A quantum dot of 19 unit cubes in two layers

Layer 1:
A · · · · ·
B C D E F G
H I J K L ·

Layer 2:
· · · · · ·
M N O P · ·
Q R S · · ·

Layers are stacked along z, with x to the right and y up the page. Bound the lowest eigenvalue λ of the continuum −∇² in the union of A to S, with ψ = 0 on its surface. Is the seven-point finite-difference eigenvalue a bound here?

Bounds are rounded outwards (lower ones down, upper ones up). Gaps come from the printed bounds.

Enlarging the dot lowers λ, so the enclosing 6×3×2 box gives λ ≥ π²(1/36 + 1/9 + 1/4) ≥ 3.838. The ball of the same volume 19, with a radius just under 1.6554, lies lower too (Faber–Krahn), so λ ≥ π²/1.6554² ≥ 3.601. Along a wall-to-wall chord of length ℓ, the kinetic energy is at least π²/ℓ² per unit probability. Summed over the axis-parallel chords through a point, 1/ℓ² is 1/36 + 1/9 + 1/4 = 7/18 in B; 1/25 + 1/9 + 1/4 = 361/900 in H; 1/36 + 1/4 + 1/4 = 19/36 in C, D and E; 1/25 + 1/4 + 1/4 = 27/50 in I and J; 1/16 + 1/4 + 1/4 = 9/16 in M, N and O; 1/9 + 1/4 + 1/4 = 11/18 in Q, R and S; and no less in A, F, G, K, L and P. So λ ≥ 7π²/18 ≥ 3.838.

A plane section, which costs at least its own lowest level (certified separately), can replace two of the chords. Each cube then pays for its section and for the chord normal to it.

normal | sections and their lower bounds | a cheapest cube | λ ≥
x | ABHMQ 4.69; CINR, DJOS 4.93; EKP 9.58; FL 12.33; G 19.73 | B: 4.69 + π²/36 | 4.96
y | BCDEFGMNOP 3.05; HIJKLQRS 3.49; A 19.73 | B: 3.05 + π²/9 | 4.14
z | ABCDEFGHIJKL 2.82; MNOPQRS 3.49 | B: 2.82 + π²/4 | 5.28

The inscribed 3×2×2 box BCDHIJMNOQRS gives λ ≤ 11π²/18 ≤ 6.032. A better trial state mixes the normalized ground states of four boxes, each extended by zero: u₁ on BCDHIJMNOQRS (3×2×2, level 6.032), u₂ on BCDEFHIJKL (5×2×1, level 12.74), u₃ on BCDEMNOP (4×1×2, level 12.96) and u₄ on ABH (1×3×1, level 20.84). Where they overlap, (∫uᵢuⱼ, ∫∇uᵢ·∇uⱼ) is (0.439, 2.35) for u₁u₂; (0.534, 2.97) for u₁u₃; (0.174, 0.812) for u₁u₄; (0.334, 1.79) for u₂u₃; (0.141, 1.61) for u₂u₄; (0.103, 0.432) for u₃u₄. These are rounded to the safe side, and ψ = 50u₁ + 2u₂ + 2u₃ + u₄ has ∫ψ² ≥ 2724.648 and ∫|∇ψ|² ≤ 16371.328, so λ ≤ 6.009.

Hersch's method gives each shared face its own number p, and adds p∫ψ² over that face to the energy on one side and −p∫ψ² on the other, which changes nothing in total. Each cube then separates into intervals with these Robin coefficients at their ends (∞ at walls), and λ is at least the lowest cube's level. The table gives each interval's two coefficients and its ground state, with rounded constants and coordinates measured within the cube, and adds up the exact levels, each rounded down.

cube | x ends: ground state | y | z | level ≥
A | (∞, ∞): sin(πx) | (−3.73, ∞): sinh(3.73(1−y)) | (∞, ∞): sin(πz) | 9.869 − 13.881 + 9.869 = 5.857
B | (∞, −0.47): sin(1.20x) | (0, 3.73): cos(1.25y) | (∞, 0.18): sin(1.68z) | 1.431 + 1.557 + 2.814 = 5.802
C | (0.47, 0.34): cos(0.869x − 0.50) | (0.03, ∞): sin(1.59(1−y)) | (∞, 0.02): sin(1.58z) | 0.754 + 2.527 + 2.507 = 5.788
D | (−0.34, 1.5): sin(0.682(1−x) + 0.43) | (0.1, ∞): sin(1.63(1−y)) | (∞, 0.1): sin(1.63z) | 0.464 + 2.663 + 2.663 = 5.790
E | (−1.5, 2.85): sinh(1.45(1−x) + 0.56) | (0.84, ∞): sin(1.97(1−y)) | (∞, 0.92): sin(2.00z) | −2.093 + 3.893 + 4.006 = 5.806
F | (−2.85, 3.73): sinh(2.85(1−x) + 1.0) | (0.97, ∞): sin(2.02(1−y)) | (∞, ∞): sin(πz) | −8.108 + 4.075 + 9.869 = 5.836
G | (−3.73, ∞): sinh(3.73(1−x)) | (∞, ∞): sin(πy) | (∞, ∞): sin(πz) | −13.881 + 9.869 + 9.869 = 5.857
H | (∞, −0.68): sin(0.949x) | (∞, 0): sin(πy/2) | (∞, −0.02): sin(1.56z) | 0.900 + 2.467 + 2.427 = 5.794
I | (0.68, 0.36): cos(0.968x − 0.61) | (∞, −0.03): sin(1.55y) | (∞, −0.01): sin(1.56z) | 0.937 + 2.407 + 2.447 = 5.791
J | (−0.36, 2.13): sin(0.788(1−x) + 0.35) | (∞, −0.1): sin(1.50y) | (∞, 0.23): sin(1.70z) | 0.620 + 2.263 + 2.906 = 5.789
K | (−2.13, 2.11): cosh(2.13(1−x) + 2.7) | (∞, −0.84): sin(0.682y) | (∞, ∞): sin(πz) | −4.539 + 0.464 + 9.869 = 5.794
L | (−2.11, ∞): sinh(2.04(1−x)) | (∞, −0.97): sin(0.299y) | (∞, ∞): sin(πz) | −4.161 + 0.089 + 9.869 = 5.797
M | (∞, −0.61): sin(1.04x) | (0.08, ∞): sin(1.62(1−y)) | (−0.18, ∞): sin(1.45(1−z)) | 1.082 + 2.624 + 2.093 = 5.799
N | (0.61, 0.36): cos(0.941x − 0.58) | (0.01, ∞): sin(1.58(1−y)) | (−0.02, ∞): sin(1.56(1−z)) | 0.885 + 2.487 + 2.427 = 5.799
O | (−0.36, 2.14): sin(0.790(1−x) + 0.35) | (0.23, ∞): sin(1.70(1−y)) | (−0.1, ∞): sin(1.50(1−z)) | 0.623 + 2.906 + 2.263 = 5.792
P | (−2.14, ∞): sinh(2.07(1−x)) | (∞, ∞): sin(πy) | (−0.92, ∞): sin(0.486(1−z)) | −4.299 + 9.869 + 0.236 = 5.806
Q | (∞, −0.65): sin(0.990x) | (∞, −0.08): sin(1.52y) | (0.02, ∞): sin(1.58(1−z)) | 0.979 + 2.304 + 2.507 = 5.790
R | (0.65, 0.3): cos(0.926x − 0.61) | (∞, −0.01): sin(1.56y) | (0.01, ∞): sin(1.58(1−z)) | 0.856 + 2.447 + 2.487 = 5.790
S | (−0.3, ∞): sin(1.35(1−x)) | (∞, −0.23): sin(1.41y) | (−0.23, ∞): sin(1.41(1−z)) | 1.829 + 1.985 + 1.985 = 5.799

Hence λ ≥ 5.788, set by C, which beats the planes' 5.28. Subdividing tightens this. Each row below uses the optimal p on its grid for the lower bound, and Rayleigh–Ritz with piecewise triquadratic functions for the upper one. Graded parts grow as 1:3:5 from both ends.

parts per side | numbers p | functions | lower | upper | gap/upper | time
1 | 30 | 65 | 5.794 | 5.941 | 2.5% | 8 ms
2 equal | 348 | 827 | 5.824 | 5.889 | 1.1% | 40 ms
4 equal | 3216 | 8087 | 5.849 | 5.880 | 0.53% | 0.5 s
4 graded | 3216 | 8087 | 5.858 | 5.878 | 0.34% | 0.6 s
6 graded | 11340 | 29075 | 5.8663 | 5.8763 | 0.17% | 7.7 s

On a box, the seven-point Laplacian always underestimates λ. On this region it gives, in floating point:

spacing | inner points | eigenvalue | verdict
1/2 | 65 | 5.6831 | too low
1/3 | 302 | 5.8049 | too low
1/4 | 827 | 5.8435 | too low
1/6 | 3197 | 5.8673 | inside the enclosure
1/8 | 8087 | 5.8739 | inside the enclosure

So it is not an upper bound, and these grids don't refute it as a lower one.